Two qubits with XX coupling, and two modes with rotating-wave and bond coupling

With Pauli matrices X, Y, Z and untruncated oscillators a and b, in units of a's quantum,
H = 0.5(Z₁ + Z₂) − 0.25X₁X₂ + a†a + 2b†b + [(0.4(X₁ − X₂) − 0.4i(Y₁ − Y₂))a† + h.c.] + 0.4X₁X₂(b + b†).
Bound the ground energy E from below, by sums of squares and by constraints on the ground state's moments.

Bounds are rounded outwards (lower ones down, upper ones up). Gaps and percentages come from the printed numbers, unless stated otherwise.

H is real and commutes with Z₁Z₂(−1)^(a†a) and the relabelling (2 → 1, 1 → 2, a → −a). A Ritz state with up to 8 quanta gives E ≤ −1.11279784, which is S ≈ 0.0820 below the uncoupled level at −1.0308. Dropping the squares A†A with A = 0.4(X₁ − X₂) − 0.4i(Y₁ − Y₂) + a and 2A†A with A = 0.2X₁X₂ + b leaves −0.72 + 0.18(Z₁ + Z₂) + 0.07X₁X₂ + 0.32Y₁Y₂, so E ≥ −1.1583, a gap of 0.55 S.

Any other squares A†A may be dropped too, if what remains acts on the qubits alone. Letting A combine a, a†, b, b† and qubit operators of the same symmetry gives −1.1408, closing 38% of that gap. Further terms in A, the best pair first, with the runners-up in brackets:
Y₁Y₂b and Y₁Y₂b†: −1.1399, 40% closed (in their place, the pair with Z₁Z₂b would reach about −1.1400 and that with X₁X₂b −1.1401).
(X₁Z₂b − Z₁X₂b) and (X₁Z₂b† − Z₁X₂b†): −1.1162, 93% closed (in their place, the pair with (i(Y₁b − Y₂b)) would reach about −1.1287 and that with X₁X₂a −1.1394).
(i(Y₁b − Y₂b)) and (i(Y₁b† − Y₂b†)): −1.1145, 96% closed (in their place, the pair with Z₁Z₂a would reach about −1.1152 and that with X₁X₂a −1.1153).
Y₁Y₂a and Y₁Y₂a†: −1.1142, 97% closed (in their place, the pair with Z₁Z₂a would reach about −1.1145 and that with X₁X₂a −1.1145).

Allowing every A that is linear in the oscillators is the same as minimizing ⟨H⟩ over moments of degree 2 with all ⟨A†A⟩ ≥ 0, and gives −1.11338. An eigenstate also has ⟨[H, O]⟩ = 0, which that optimum violates. Of the most violated cases, these four gain most, with shares from unrounded bounds:
[H, Z₁Z₂b] = 0.4Y₁Y₂ − 2Z₁Z₂b − 0.8(X₁Z₂ab − X₁Z₂a†b − Z₁X₂ab + Z₁X₂a†b) − 0.8i(Y₁Z₂ab + Y₁Z₂a†b − Z₁Y₂ab − Z₁Y₂a†b) has the mean 0.0040. Imposed alone, it closes 1.0% of what is left.
[H, iY₁a] = −0.4 − 0.4Z₁ + 0.4iY₁X₂ + 0.4Y₁Y₂ + X₁a − iY₁a + 0.5Z₁X₂a − 0.8(Z₁a² + Z₁a†a) − 0.8(Z₁X₂ab + Z₁X₂b†a) has the mean 0.0027. Imposed alone, it closes 1.0% of what is left.
[H, X₁X₂b] = −0.4 − 2X₁X₂b + i(X₁Y₂b + Y₁X₂b) − 0.8(X₁Z₂ab − X₁Z₂a†b − Z₁X₂ab + Z₁X₂a†b) has the mean 0.0035. Imposed alone, it closes under 1% of what is left.
[H, Z₁b] = −0.4iY₁X₂ − 2Z₁b + 0.5iY₁X₂b − 0.8(X₁ab − X₁a†b) − 0.8i(Y₁ab + Y₁a†b) − 0.8i(Y₁X₂b² + Y₁X₂b†b) has the mean −0.0016. Imposed alone, it closes under 1% of what is left.
A ground state has ⟨O†[H, O]⟩ ≥ 0 as well, since O cannot lower its energy. The cases that limit the fourth moments are
O = a²: ⟨0.8(X₁a†²a − X₂a†²a) − 0.8i(Y₁a†²a − Y₂a†²a) + 2a†²a²⟩ ≤ 0.
O = ab: ⟨0.4(X₁a†b†b − X₂a†b†b) − 0.4i(Y₁a†b†b − Y₂a†b†b) + 0.4X₁X₂a†b†a + 3a†b†ab⟩ ≤ 0.
O = b²: ⟨0.8X₁X₂b†²b + 4b†²b²⟩ ≤ 0.

In the table O runs over the products whose commutator fits the degree, and ⟨Oᵢ†[H, Oⱼ]⟩ is a positive matrix. A row keeps the bound from a subset of its constraints if that came out higher.
constraints | moments | lower bound | gap/S | time
degree 2: squares | 44 | −1.11338 | 0.0071 | 10 ms
and [H, O] | 44 | −1.11318 | 0.0047 | 20 ms
and O†[H, O] | 44 | −1.11318 | 0.0047 | 40 ms
degree 4: squares alone | 189 | −1.11338 | 0.0071 | 0.1 s
and O†[H, O] for O = a², ab, b² | 189 | −1.1128006 | 3.4e-5 | 0.1 s
and [H, O] | 189 | −1.11279880 | 1.2e-5 | 0.2 s
and O†[H, O] | 189 | −1.11279880* | 1.2e-5 | 0.6 s
*Proved, but the solver was too inaccurate to tell whether these constraints give more.
Squares of degree 4 alone gain nothing, as their quartic terms cannot cancel. The solver's residuals are bounded with the ground state's ‖aᵏψ‖ ≤ 1.6ᵏ and ‖bᵏψ‖ ≤ 0.2ᵏ, which follow from taking those powers for O. Maximizing ⟨H⟩ under the last row's constraints gives E ≤ −1.1102 with no trial state.

With ⟨H⟩ held below the Ritz bound, the sixth row encloses these moments of the equal mixture of ground states:
moment | first row's optimum (uncertified) | proved
⟨Z₁⟩ | −0.778 | [−0.7823, −0.7821]
⟨X₁X₂⟩ | 0.413 | [0.4150, 0.4152]
⟨X₁a⟩ | 0.071 | [0.0727, 0.0728]
⟨iY₁a⟩ | −0.277 | [−0.2718, −0.2716]
⟨X₁X₂b⟩ | −0.107 | [−0.1054, −0.1053]
⟨a²⟩ | −0.278 | [−0.2756, −0.2755]
⟨a†a⟩ | 0.155 | [0.1491, 0.1494]
⟨b†b⟩ | 0.014 | [0.0132, 0.0134]